Temple and Schur bounds for Cu₅ as a 5-site fragment of the face-centred cubic lattice

All 5 sites are Cu²⁺ (s = 1/2). H = Σ J Sᵢ·Sⱼ over 5 bonds (model values, cm⁻¹):
J = 22 on 4–5
J = 20 on 1–4, 3–4
J = −10 on 1–3, 2–4
Bound E(S), the lowest energy of total spin S, and find the ground state's spin.

Bounds are rounded outwards (lower ones down, upper ones up), and the squared elements w and the terms of Schur's sum are rounded up. Errors and differences come from the printed numbers.

With S(…) summing spins, H is H₀ = −10 S₁·S₃ + 20 S(1,3,5)·S₄ plus V = −10 S₂·S₄ + 2 S₄·S₅. If S(1,3), S(1,3,5) and S(1,3,4,5) have spins a, b and c, H₀ has Kambe's levels ε = −5 a(a+1) − 10 b(b+1) + 10 c(c+1). Piece by piece,
  −10 S₂·S₄ ≥ −10×(1/2)×(1/2) = −2.5
  2 S₄·S₅ ≥ −2×(1/2)×(1/2 + 1) = −1.5
So V ≥ −2.5 − 1.5 = −4.

By Weyl, a sector's nth level is at least its nth ε − 4; ρ is this bound for n = 2. Its first Kambe state has ⟨H⟩ = η ≥ E, where each bond of V adds J × projection factors × the dot product of the groups it joins. V's squared elements w to other states follow from 6j symbols, and only nonzero ones are listed. Temple gives E ≥ η − Σw/(ρ − η) if η < ρ. The Schur complement gives E ≥ L if L < ρ and Σ w/(ε − 4 − L) ≤ η − L.

S = 1/2, 5 multiplets: (a, b, c) = (1, 3/2, 1) at ε = −27.5, (1, 1/2, 0) at −17.5, (0, 1/2, 0) at −7.5, (1, 1/2, 1) at 2.5, …
  η = −27.5 − 10×(−1/4)×(−1) + 2×(1/3)×(−5/4) = −185/6, between −30.83334 and −30.83333, and ρ = −21.5.
  To (1, 1/2, 1) at 2.5: w = 2²×2/9 < 0.8889
  Temple: E ≥ −30.83334 − 0.8889/9.33333 ≥ −30.9286.
  Schur: L = −30.8637 works, as 0.8889/29.3637 ≤ 0.03028 ≤ 0.03036.

S = 3/2, 4 multiplets: (a, b, c) = (1, 3/2, 1) at ε = −27.5, (1, 1/2, 1) at 2.5, (0, 1/2, 1) at 12.5, (1, 3/2, 2) at 12.5.
  η = −27.5 − 10×(−1/4)×(1/2) + 2×(1/3)×(−5/4) = −325/12, between −27.0833334 and −27.0833333, and ρ = −1.5.
  To (1, 1/2, 1) at 2.5: w = 2²×2/9 < 0.888889
  To (1, 3/2, 2) at 12.5: w = 10²×15/64 = 23.4375
  Temple: E ≥ −27.0833334 − 24.326389/25.5833333 ≥ −28.0343.
  Schur: L = −27.7635 works, as 0.888889/26.2635 + 23.4375/36.2635 ≤ 0.0338451 + 0.6463111 = 0.6801562 ≤ 0.6801666.

Diagonalization certifies −30.8574632 ≤ E(1/2) ≤ −30.8574631. Errors from that upper end, relative to η − E ≈ −30.83333 + 30.8574631 = 0.0241331, with Schur and Ritz keeping the lowest Kambe states exactly:
  Weyl: ≥ −31.5 (2662%)
  Temple: ≥ −30.9286 (295%)
  1 state: ≥ −30.8637 (26%), ≤ −30.83333 (100%)
  2 to 3 states: ≥ −30.8651 (32%), ≤ −30.83333 (100%)
  4 states: ≥ −30.8574632 (<0.01%), ≤ −30.8574631 (<0.01%)
Schur's bound holds at every size, but need not rise with it.
Second-order perturbation theory, −30.83333 − 0.8889/30 ≈ −30.8630, is too low by 23% of η − E.

For other spins Weyl gives E(5/2) ≥ 8.5 from (1, 3/2, 2). So S = 1/2 is lowest, by between −27.7635 + 30.8574631 = 3.0939631 and −27.0833333 + 30.8574632 = 3.7741299 cm⁻¹.